Two fermions and an impurity in a one-dimensional trap

Two identical fermions A of mass 3 and an atom B of mass 4 move on a continuous line, each in a harmonic trap with ħ = ω = 1. Pairs repel by gδ(x − x′), with g(AB) = 0.5. E is the second level of odd parity of the internal motion, without the centre of mass's ½.

Bounds are rounded outwards (lower ones down, upper ones up). Gaps come from the printed numbers.

In mass-scaled coordinates this is a plane oscillator, where a pair of reduced mass μ makes a δ line of strength γ = g√μ: 0.5√(12/7) = 0.65465 for AB. Each ordering fills a wedge of angle φ, with cos²φ = (3/2) × (12/7)/3² = 2/7 (57.688°) for AAB and cos²φ = (12/7) × (12/7)/4² = 9/49 (64.623°) for ABA. Free levels are 2, 4, 4, 6, 6, 6, 8, 8, …, and hard cores on all three pairs give 1 + 180°/57.688° in AAB, so 4 ≤ E ≤ 4.121.

In the free states with (2, 1) and (0, 3) quanta along and across AA, √π V = 2 × 0.65465 × [[0.1822, 0.2777], [0.2777, 155/343]] ≈ [[0.239, 0.364], [0.364, 0.592]], with eigenvalues 0.011 and 0.820, so first order estimates 4 + 0.011/√π = 4.006.

Weinstein weakens each line by letting it act on only n Hermite modes. With G their free resolvent, each negative eigenvalue of 1/γ + G(ε) is a level lifted above ε. One mode for each line lifts this level by less than 0.01.

Rayleigh–Ritz with polynomials in each wedge's polar coordinates gives upper bounds. Gaps are relative to ħω.
n | trial functions | lower | upper | gap | time
1 | hard cores | 4.00 | 4.13 | 13% | 30 ms
2 | hard cores | 4.00 | 4.13 | 13% | 40 ms
4 | 40 | 4.005984 | 4.005995 | 0.0011% | 30 ms
8 | 84 | 4.00598434 | 4.00598437 | 3.0×10⁻⁶% | 40 ms
So 4.00598434 ≤ E ≤ 4.00598437.

The same methods enclose the other low levels of this symmetry.
level | free | bounds (lower at n = 8) | all cores hard
lowest | 2 | [2.438922, 2.438927] | 1 + 180°/64.623° ≈ 3.785 in ABA
third | 4 | [4.385571, 4.385583] | 3 + 180°/64.623° ≈ 5.785 in ABA
fourth | 6 | [6.005082, 6.005083] | 3 + 180°/57.688° ≈ 6.120 in AAB
fifth | 6 | [6.282424, 6.282428] | 1 + 360°/57.688° ≈ 7.240 in AAB
sixth | 6 | [6.361110, 6.361128] | 5 + 180°/64.623° ≈ 7.785 in ABA

Scaling all couplings:
g(AB) | lower at n = 16 | upper
0.05 | 4.0006129 | 4.0006130
0.25 | 4.0030323 | 4.0030324
1 | 4.0116449 | 4.0116451
5 | 4.0456959 | 4.0456964